Handy–Bessis bounds for the potential 0.5r − r² inside a hard wall at r = 1 (two dimensions, ℓ = 0)

A particle in two dimensions has H = p² + V(r) inside a hard wall at r = 1, with V = 0.5r − r² and ħ = 2m = 1. Its angular momentum is ℓ = 0. Bound the lowest level of this sector, E₀.

Bounds, including derived ones, are rounded outwards (lower ones down, upper ones up). Widths and widening factors come from the printed numbers.

The reduced radial function u obeys −u″ + Uu = Eu, with U = −0.25r⁻² + 0.5r − r², and vanishes at the origin like √r. The lowest state has no node, so μₜ = ∫rᵗ Gu dr, with G = √r, are the moments of a positive measure. For a test function Gh, (H − E)Gh = GR with
  R = −h″ − r⁻¹h′ + (−r² + 0.5r − E)h.
At E = E₀, ∫GRu dr = −σh(1), where σ = √r |u′| at r = 1. Taking h = rᵗ gives
  −μₜ₊₂ + 0.5μₜ₊₁ − Eμₜ − t²μₜ₋₂ + σ = 0
With μ₀ = 1, in terms of E, μ₁, μ₋₁ and μ₂,
  σ = E − 0.5μ₁ + μ₂
  μ₃ = E − 0.5μ₁ − Eμ₁ − μ₋₁ + 1.5μ₂
  μ₄ = −4 + 1.5E − 0.75μ₁ − 0.5Eμ₁ − 0.5μ₋₁ + 1.75μ₂ − Eμ₂
  μ₅ = −2 + 1.75E − E² − 9.875μ₁ + 0.25Eμ₁ + E²μ₁ − 0.25μ₋₁ + Eμ₋₁ + 1.875μ₂ − 2Eμ₂

Their Hankel matrix must be positive, also when weighted by r⁻¹ − 1. For instance,
  μ₁μ₃ − μ₂² = Eμ₁ − 0.5μ₁² − Eμ₁² + 1.5μ₁μ₂ − μ₁μ₋₁ − μ₂² ≥ 0
  μ₂μ₄ − μ₃² = −E² + Eμ₁ + 2E²μ₁ − 4μ₂ − 1.5Eμ₂ + 2Eμ₋₁ − 0.25μ₁² − Eμ₁² − E²μ₁² + 0.75μ₁μ₂ + 2.5Eμ₁μ₂ − μ₁μ₋₁ − 2Eμ₁μ₋₁ − 0.5μ₂² − Eμ₂² + 2.5μ₂μ₋₁ − μ₋₁² ≥ 0
Where that fails, some h has R > 0 and is not negative at a wall, which the integral above forbids at E₀. At E = 4,
  h = −r² − 10r + 11.1
  h′ = −2r − 10
  h″ = −2
  R = r⁴ + 9.5r³ − 12.1r² + 45.55r − 40.4 + 10r⁻¹
R is positive for 0 < r < 1, with minimum 0.60 at r ≈ 0.494. As h > 0 too, the local energy E + R/h exceeds E, and E₀ > 4 (Barta).
At E = 5.64,
  h = r⁴ + 2r³ − 8.6r² − 0.1r + 5.703
  h′ = 4r³ + 6r² − 17.2r − 0.1
  h″ = 12r² + 12r − 17.2
  R = −r⁶ − 1.5r⁵ + 3.96r⁴ − 15.48r³ + 26.751r² − 14.5845r + 2.23508 + 0.1r⁻¹
R is positive for 0 < r < 1, with minimum 0.018 at r ≈ 0.420. Also h > 0, so E₀ > 5.64.
At E = 5.85,
  h = −r⁴ − 2r³ + 8.3r² − 0.4r − 4.898
  h′ = −4r³ − 6r² + 16.6r − 0.4
  h″ = −12r² − 12r + 16.6
  R = r⁶ + 1.5r⁵ − 3.45r⁴ + 16.25r³ − 27.857r² + 17.891r − 4.5467 + 0.4r⁻¹
R is positive for 0 < r < 1, with minimum 0.014 at r ≈ 0.697. Here h(1) = 0.002, and h changes sign just inside the wall. Kept only where h < 0, so that hR < 0, the test function is a trial state of energy below E, so E₀ < 5.85.
The table has the best bounds found as more moments are used, each with an exactly checked h. Diagonalization guides the search for E. The interval's width is relative to the first excitation energy in this sector, E₁ − E₀ ≈ 24.6.

moments up to | matrix size | E₀ | width | seconds
r² | 2 | ≥ −1 | — | 0.05
r⁴ | 3 | ≥ 4.5 | — | 0.06
r⁶ | 4 | [5.68, 5.827] | 0.0060 | 0.1
r⁸ | 5 | [5.77667, 5.77704] | 1.5×10⁻⁵ | 0.1
r¹⁰ | 6 | [5.776884, 5.776909] | 1.0×10⁻⁶ | 0.1
r¹² | 7 | [5.7768940, 5.7768942] | 8.1×10⁻⁹ | 0.2

With moments up to r⁶: leaving out the matrix weighted by r⁻¹ − 1 widens the interval to [5.38, 5.95], by a factor of 3.9.

Let E* be the lowest level for ℓ = 1. With test functions r^(3/2) h,
  R = −h″ − 3r⁻¹h′ + (−r² + 0.5r − E)h
  −μₜ₊₂ + 0.5μₜ₊₁ − Eμₜ − t(t + 2)μₜ₋₂ + σ = 0
  σ = E − 0.5μ₁ + μ₂
  μ₃ = E − 0.5μ₁ − Eμ₁ − 3μ₋₁ + 1.5μ₂
  μ₄ = −8 + 1.5E − 0.75μ₁ − 0.5Eμ₁ − 1.5μ₋₁ + 1.75μ₂ − Eμ₂
At E = 14,
  h = −r⁴ + 200r³ − 360r² − 36r + 197.2
  h′ = −4r³ + 600r² − 720r − 36
  h″ = −12r² + 1200r − 720
  R = r⁶ − 200.5r⁵ + 474r⁴ − 2944r³ + 4848.8r² − 2397.4r + 119.2 + 108r⁻¹
R is positive for 0 < r < 1, with minimum 4.0 at r ≈ 0.504. Also h > 0, so E* > 14.
At E = 14.84,
  h = r⁴ − 10r³ + 16r² − 2r − 4.999
  h′ = 4r³ − 30r² + 32r − 2
  h″ = 12r² − 60r + 32
  R = −r⁶ + 10.5r⁵ − 35.84r⁴ + 158.4r³ − 257.441r² + 177.1805r − 53.81484 + 6r⁻¹
R is positive for 0 < r < 1, with minimum 0.0094 at r ≈ 0.705. Here h(1) = 0.001, and h changes sign just inside the wall, so E* < 14.84.
Moments up to r¹² put E* in [14.6245811, 14.6245815], and E* − E₀ in [8.8476869, 8.8476875].